CH₃ torsion in 3-methyl-3H-diazirine: the A–E splitting

The CH₃ group of 3-methyl-3H-diazirine (SMILES CC1N=N1) turns about its C–C bond. In cm⁻¹, on 2π-periodic functions,

H = −6.06 d²/dφ² + V, V = 262(1 − cos 3φ)/2 + 5(1 − cos 6φ)/2.

V was fitted to MP2/def2-TZVPP energies along a relaxed scan, and F = 6.06 comes from the reduced moment of inertia; the rounded numbers define H.

H mixes the waves exp(imφ) only within a class of m modulo 3. Let E_A and E_E be the lowest levels for m ≡ 0 and m ≡ 1, and bound δ = E_E − E_A. All claims are about this model, not about experiment.

Bounds, including derived ones, are rounded outwards (lower ones down, upper ones up). Widths, ratios and the difference of two Ritz values come from the printed numbers.

With c = cos 3φ, V = 136 − 131c − 5c² ≥ 0. The positive function exp(bc) has local energy Hψ/ψ = V + 54.54(bc − b²(1 − c²)). At b = 1 that is 81.46 − 76.46c + 49.54c², least at c = 0.772, so by Barta's inequality both levels are at least 51.95.

In plane waves the diagonal is 6.06m² + 133.5, and m is coupled to m ± 3 by −65.5 and to m ± 6 by −1.25. For E_E keep the 3 waves m = −2, 1, 4, whose diagonal entries are 157.74, 139.56, 230.46. The lowest eigenvector of this block is about (0.555, 0.771, 0.311), and gives E_E ≤ 66.0.

Since V ≥ 0 and E_E ≤ 66, on the omitted waves H − E_E is at least the diagonal matrix 6.06m² − 66, which is 85.5 at m = −5, 230.94 at m = 7, 321.84 at m = −8 and 540 at m = 10, and larger beyond. Eliminating them (a Schur complement) therefore takes at most Σₘ H_am H_mb/(6.06m² − 66) from the block, as a matrix in a and b. The corners lose 65.5²/85.5 + 1.25²/321.84 = 50.183 at m = −2 and 65.5²/230.94 + 1.25²/540 = 18.580 at m = 4; the off-diagonal entries beside them lose 0.958 and 0.355, and the diagonal loses 0.0250 at m = 1. With 43.6 subtracted from its diagonal, the lowered block has the positive pivots 63.96, 26.88, 0.48. So E_E ≥ 43.6.

Keeping more waves of least |m| in each class gives:

waves | E_A | E_E | δ | width/final δ | time
1 | ≤ 133.5 | ≤ 139.6 | no bound | – | 1 ms
3 | [51.9, 63.8] | [43.6, 66.0] | [−21, 15] | 320 | 8 ms
5 | [57.57, 57.83] | [57.59, 58.12] | [−0.24, 0.55] | 7.0 | 20 ms
7 | [57.6321, 57.6347] | [57.7442, 57.7508] | [0.1095, 0.1187] | 0.082 | 30 ms
9 | [57.632523, 57.632536] | [57.745309, 57.745347] | [0.112773, 0.112824] | 0.00045 | 50 ms
11 | [57.6325249, 57.6325250] | [57.7453134, 57.7453136] | [0.1127884, 0.1127887] | 2.7×10⁻⁶ | 60 ms

With 1 wave the omitted floor, 54.54 at |m| = 3, is not above the rounded upper bound 133.5, so E_A has no Schur bound. Barta's bound misses E_A by 5.7, or 51 times δ, and the Schur bound overtakes it with 5 waves. The two levels' brackets separate with 7 waves. The difference of two Ritz values is no bound: with 5 waves it is 0.29. For 3-methyl-3H-diazirine the splitting is 3.3813 to 3.3814 GHz, 0.0186 of the free rotor's value 6.06 cm⁻¹.

Changing one thing at a time:

change | waves | E_A | δ | lower end/0.1127884
CD₃ (F = 3.42) | 13 | [44.181, 44.182] | [0.005372, 0.005373] | 0.0476
CT₃ (F = 2.54) | 15 | [38.371, 38.372] | [0.0007609, 0.0007610] | 0.00675
cos 6φ term dropped | 11 | [56.041, 56.042] | [0.117597, 0.117598] | 1.04
coefficient 262 lowered to 220 | 9 | [52.630, 52.631] | [0.2033, 0.2034] | 1.80
coefficient 262 raised to 300 | 11 | [61.802, 61.803] | [0.06815, 0.06816] | 0.604

Without the term in cos 6φ H is Mathieu's operator with q = 262/54.54 ≈ 4.80381. The deep-well formula 327.24·√(2/π)·q^(3/4)·exp(−4√q) gives 0.1320, which is 1.12 times the certified 0.117597.

Gaps and ratios use the printed bounds unless stated. Intermediate decimals and uncertified values are each rounded from full precision. The final splitting is the row with 11 waves.